An electron and a repulsive charge in a hard sphere with a square-planar field

In atomic units and without spin, H = ½p² + 1/r + 0.3(x⁴ − 6x²y² + y⁴) in the continuum ball r < 2, with ψ = 0 at its wall. Enclose E, the lowest level with L_z ≡ 0 mod 4, odd parity in y and even parity in z. Levels are counted within that sector.

Bounds are rounded outwards (lower ones and floors down, upper ones up). Gaps come from the printed numbers.

Split off U = 0.3(x⁴ − 6x²y² + y⁴), which is at least −4.8 in the ball. The rest separates, and local energies bound its first levels:
level | orbital (m) | at least | with U = −4.8
1 | 5g (4) | 9.087 | 4.287
2 | 7i (4) | 14.488 | 9.688
3 | 6g (4) | 17.994 | 13.194
4 | 9l (4) | 21.096 | 16.296

Try f = r⁴(2 − r)Y(4, 4), where Y(ℓ, m) are normalized spherical harmonics with Condon–Shortley signs, taken real and going as sin mφ.
  (x⁴ − 6x²y² + y⁴)Y(4, 4) = r⁴[(8√17017/2431)Y(8, 8)], and ⟨r⁴⟩ = 572/85.
With ⟨½p²⟩ = 39/4 and ⟨1/r⟩ = 13/20, E ≤ 9.75 + 0.65 ≤ 10.400, and the variance is 54.06. Temple's bound E ≥ ⟨H⟩ − variance/(ρ − ⟨H⟩) needs a floor ρ under level 2 but above ⟨H⟩, and 9.688 is too low.

To raise it, replace U by sU − 4.8(1 − s), so that every level rises with s. A floor ρ for one level then stays valid at larger s. There, each negative root of (H − ρ)v = μ(H − ρ)²v in a basis gives a floor ρ + 1/μ for one of the levels below (Lehmann). With 100 polynomials, and each s chosen beforehand from their Ritz values:
s | floor used | new floors, from level 1 | seconds, given the matrices
0.6 | 16.296 for level 4 | 7.152, 12.558, 16.041 | 0.004
1 | 16.041 for level 3 | 9.044, 14.459 | 0.004
With ρ = 14.459 as the floor for level 2, the single function f gives about 10.4000 − 54.06/4.059, so E ≥ −3. Four orthogonal functions, each normalized, do better:
function | row of H | row of H² | coefficient
r⁴(2 − r)Y(4, 4) | 10.40000, 4.28117, 0.95553, 0 | 162.2214, 276.3181, 40.1323, 19.7267 | 50
r⁴(2 − r)(r − 11/7)Y(4, 4) | 4.28117, 23.13636, 0.70278, 0.64538 | 276.3181, 1057.4218, 53.3628, 74.7514 | −14
r⁸(2 − r)Y(8, 8) | 0.95553, 0.70278, 26.83333, 13.28676 | 40.1323, 53.3628, 1221.3539, 2175.0671 | −3
r⁸(2 − r)(r − 19/11)Y(8, 8) | 0, 0.64538, 13.28676, 53.80117 | 19.7267, 74.7514, 2175.0671, 6853.9761 | 1
That mixture has ⟨H⟩ ≈ 24510.97302/2706 ≈ 9.05801, ⟨H²⟩ ≈ 223081.0074/2706 ≈ 82.4394 and variance 0.392, so 8.985 ≤ E ≤ 9.059.

Lehmann's lower bound is Temple's for the best mixture. Here it and Ritz's upper bound use polynomials in r, x, y and z that vanish at the wall, and Δ ≈ 5.41 is the distance to level 2.
degree | functions | Lehmann from 9.688 | Lehmann from 14.459 | Ritz | gap/Δ | seconds, given the matrices
5 | 1 | no bound | −3 | 11 | 2.6 | 0.003
6 | 2 | 7.4 | 8.93 | 9.10 | 0.031 | 0.005
7 | 4 | 7.8 | 8.96 | 9.10 | 0.026 | 0.003
8 | 6 | 8.20 | 8.990 | 9.088 | 0.018 | 0.006
9 | 10 | 8.41 | 9.008 | 9.060 | 0.0096 | 0.006
11 | 20 | 9.0380 | 9.04407 | 9.04487 | 1.5e-4 | 0.005
13 | 35 | 9.0404 | 9.04445 | 9.04478 | 6.1e-5 | 0.006
15 | 56 | 9.044713 | 9.0447227 | 9.0447241 | 2.6e-7 | 0.008

The best function has ⟨x⁴ − 6x²y² + y⁴⟩ ≈ −0.288 (f has 0), and its largest weights are 0.9964 on Y(4, 4), 0.0035 on Y(8, 8), 9.5e-6 on Y(6, 4), 4.4e-6 on Y(12, 12) and 1.7e-7 on Y(8, 4) (uncertified).

Scaling the applied field:
factor | steps in s | level 2's floor before | after | lower | upper
0.1 | 0 | 14.008 | 14.008 | 9.08727 | 9.08729
0.3 | 1 | 13.048 | 14.485 | 9.08385 | 9.08386
0.7 | 1 | 11.128 | 14.474 | 9.06668 | 9.06669
1 | 2 | 9.688 | 14.459 | 9.04472 | 9.04473
1.3 | 2 | 8.248 | 14.439 | 9.01486 | 9.01487